Bound states of a network with ten attractive vertices and one lead

The wires are AB, BC, CD, CF, DE, EG, FI, GH, GJ, HM, JK, KL, KM of length 1. A half-infinite lead starts at L. A continuous ψ has the energy ∫ψ′² + Σαψ(vertex)², with α = −1 at A, B, C, D, E, F, H, J, L and M; α = 0 at G, I and K. Count the levels λ = −κ² below the continuum, and bound them.

Bounds on λ and κ are rounded outwards (lower ones down, upper ones up), and for the supersolution κ coth κℓ is rounded down and κ/sinh κℓ up. Percentages and factors come from the printed bounds, and are rounded up.

For given vertex values, named after the vertices, the least energy is approached with ψ linear on the wires and nearly constant on the leads:

B² + 2C² + D² + E² + F² + 3G² + H² + I² + J² + 3K² + M² − 2AB − 2BC − 2CD − 2CF − 2DE − 2EG − 2FI − 2GH − 2GJ − 2HM − 2JK − 2KL − 2KM
= (I − F)² + (B − A − C)² − (A + C)² + 2(C − D/2 − F/2)² − (1/2)(F + D)² + (D − E)² + (H − G − M)² + (J − G − K)² + (G − E − K − M)² − (E + K + M)² + 2(K − L/2 − M/2)² − (1/2)(L + M)².

With four negative squares, there are exactly four negative levels. Only twelve squares appear, so there is also a bounded solution at exactly zero energy.

Cutting every wire at its midpoint lowers all levels, and forcing ψ = 0 at a vertex's neighbours raises the lowest. Either way, each attractive vertex is left at the centre of a star, whose κ solves one equation.

vertex | cut star | pinned star
A | κ[tanh(κ/2)] = 1, κ ≤ 1.544 | unbound: Σ1/ℓ = 1 ≥ 1
B, D, E, F, H, J, M | κ[2 tanh(κ/2)] = 1, κ ≤ 1.044 | unbound: Σ1/ℓ = 2 ≥ 1
C | κ[3 tanh(κ/2)] = 1, κ ≤ 0.84 | unbound: Σ1/ℓ = 3 ≥ 1
L | κ[1 + tanh(κ/2)] = 1, κ ≤ 0.739 | unbound: Σ1/ℓ = 1 ≥ 1

So λ₁ ≥ −2.39. No pinned star binds, though the network does.

For given vertex values, the least energy plus κ²∫ψ² is a quadratic form. Its matrix Q has the diagonal α + κ×(leads) + Σκ coth κℓ and the off-diagonals −κ/sinh κℓ. At κ = 1.17, (κ coth κℓ, κ/sinh κℓ) is (1.419, 0.804) for ℓ = 1. Rounded down and applied to (102, 53, 19, 11, 6, 12, 2, 2, 7, 2, 1, 1, 2), Q gives

A: 0.419×102 − 0.804×53 = 0.126
B: 1.838×53 − 0.804×(102 + 19) = 0.13
C: 3.257×19 − 0.804×(53 + 11 + 12) = 0.779
D: 1.838×11 − 0.804×(19 + 6) = 0.118
E: 1.838×6 − 0.804×(11 + 2) = 0.576
F: 1.838×12 − 0.804×(19 + 7) = 1.152
G: 4.257×2 − 0.804×(6 + 2 + 2) = 0.474
H: 1.838×2 − 0.804×(2 + 2) = 0.46
I: 1.419×7 − 0.804×12 = 0.285
J: 1.838×2 − 0.804×(2 + 1) = 1.264
K: 4.257×1 − 0.804×(2 + 1 + 2) = 0.237
L: 1.589×1 − 0.804×1 = 0.785
M: 1.838×2 − 0.804×(2 + 1) = 1.264

Such a positive vector with no negative row (a supersolution) makes Q positive semidefinite, so λ₁ ≥ −1.3689. In general Q has one negative pivot for each level below −κ². Take the pivots from A to M.

At κ = 1.166 they are 0.417, 0.279, 0.933, 1.14, 1.26, 0.525, 3.55, 1.65, 0.111, 1.50, 3.82, 1.41, 1.17, and at 1.165 the negative one is I's −0.42, so −1.3596 ≤ λ₁ ≤ −1.3572.
At κ = 0.823 they are 0.216, −2.28, 3.00, 1.17, 0.744, 1.05, 2.51, 1.11, 0.428, 1.00, 2.85, 0.758, 0.0071, and at 0.822 the negative ones are B's −2.3 and M's −0.0019, so −0.6774 ≤ λ₂ ≤ −0.6756.
At κ = 0.689 they are 0.153, −4.27, 2.66, 0.985, 0.438, 0.672, 0.905, 0.361, −3.19, 1.18, 2.73, 0.530, 0.0039, and at 0.688 the negative ones are B's −4.3, I's −3.7 and M's −0.0084, so −0.4748 ≤ λ₃ ≤ −0.4733.
At κ = 0.344 they are 0.039, −23.5, 2.16, 0.633, −0.441, 1.40, 3.61, 0.812, −0.072, 2.79, 2.77, 0.036, 0.023, and at 0.343 the negative ones are B's −24, E's −0.44, I's −0.075 and M's −0.053, so −0.11834 ≤ λ₄ ≤ −0.11764.

Against those upper bounds, κ² of the deepest cut stars overstates the binding energies by at most 76%, 62%, a factor of 2.4 and a factor of 9.3, and the supersolution, with κ set just above the numerical ground state's, overstates the first by at most 0.87%.